Anticommutation bounds for the Kitaev model in a field on a triangle with a dangling site on each vertex

With Pauli matrices X, Y, Z on 6 sites, H is the sum of
−XᵢXⱼ on i–j = 1–4, 2–3
−YᵢYⱼ on i–j = 1–3, 2–5
−3ZᵢZⱼ on i–j = 1–2, 3–6
−Zᵢ on every site
Bound its lowest eigenvalue E₀.

Bounds, including those on the stars' eigenvalues, are rounded outwards (lower ones down, upper ones up). Percentages come from the printed bounds.

The 12 terms alone give E₀ ≥ −10×1 − 2×3 = −16. If strings P anticommute in pairs, (Σ cP)² = Σ c². Split H into such groups, and add up their minima:
  −X₁X₄ − 3Z₁Z₂ ≥ −√10
  −X₂X₃ − Y₁Y₃ − 3Z₃Z₆ ≥ −√11
  −Y₂Y₅ − Z₅ ≥ −√2
  the 5 terms left, one by one, ≥ −5
So E₀ ≥ −√10 − √11 − √2 − 5×1 ≥ −12.894.

Halving some terms between two groups does better:
  −0.5X₁X₄ − 0.5Y₁Y₃ − 3Z₁Z₂ ≥ −√9.5
  −0.5X₁X₄ − Z₄ ≥ −√1.25
  −0.5X₂X₃ − 0.5Y₁Y₃ − 3Z₃Z₆ ≥ −√9.5
  −0.5X₂X₃ − 0.5Y₂Y₅ − Z₂ ≥ −√1.5
  −0.5Y₂Y₅ − Z₅ ≥ −√1.25
  −Z₁ ≥ −1
  −Z₃ ≥ −1
  −Z₆ ≥ −1
So E₀ ≥ −2×√9.5 − 2×√1.25 − √1.5 − 3×1 ≥ −12.626.

Or split H into stars, each with the field on a site and half of each of its bonds. Their lowest eigenvalues are at least −2.599 for {1,2,3}, −1.119 for {4,5} and −2.5 for {6}, so E₀ ≥ −12.535.

From above, take a stabilizer state with Z₁ = Z₂ = Z₃ = Z₄ = Z₅ = Z₆ = +1. Then Z₁Z₂ = Z₁·Z₂ = +1 and Z₃Z₆ = Z₃·Z₆ = +1. The other 4 terms average 0, as each anticommutes with one of these (X₁X₄ with Z₁, X₂X₃ with Z₂, Y₁Y₃ with Z₁, Y₂Y₅ with Z₂). So E₀ ≤ −2×3 − 6×1 = −12.

Diagonalization certifies −12.32480 ≤ E₀ ≤ −12.32479. Relative to that upper bound, the groups are 2.4% off, the stars 1.7% and the stabilizer state 2.6%. A moment bound minimizes ⟨H⟩ requiring only ⟨O†O⟩ ≥ 0, for O in the span of 1 and:
  the 18 single Paulis (41 moments after symmetry): E₀ ≥ −12.824, 4.1% off
  the 12 terms, knowing only which anticommute (Lovász): E₀ ≥ −12.431, 0.86% off
  the terms, with their true products (55 moments): E₀ ≥ −12.365, 0.33% off
  + all strings on a site or bond (209 moments): E₀ ≥ −12.32480, <0.001% off
  + products of touching terms (223 moments): E₀ ≥ −12.32480, <0.001% off
  + products of any two terms (357 moments, 0.2 s): E₀ ≥ −12.32480, <0.001% off

Uncertified means of each type of term:
term | Lovász | last relaxation | a ground state
XX | 0.211 | 0.162 | 0.162
YY | 0.211 | 0.162 | 0.162
ZZ | 0.964 | 0.966 | 0.966
Z | 0.967 | 0.981 | 0.981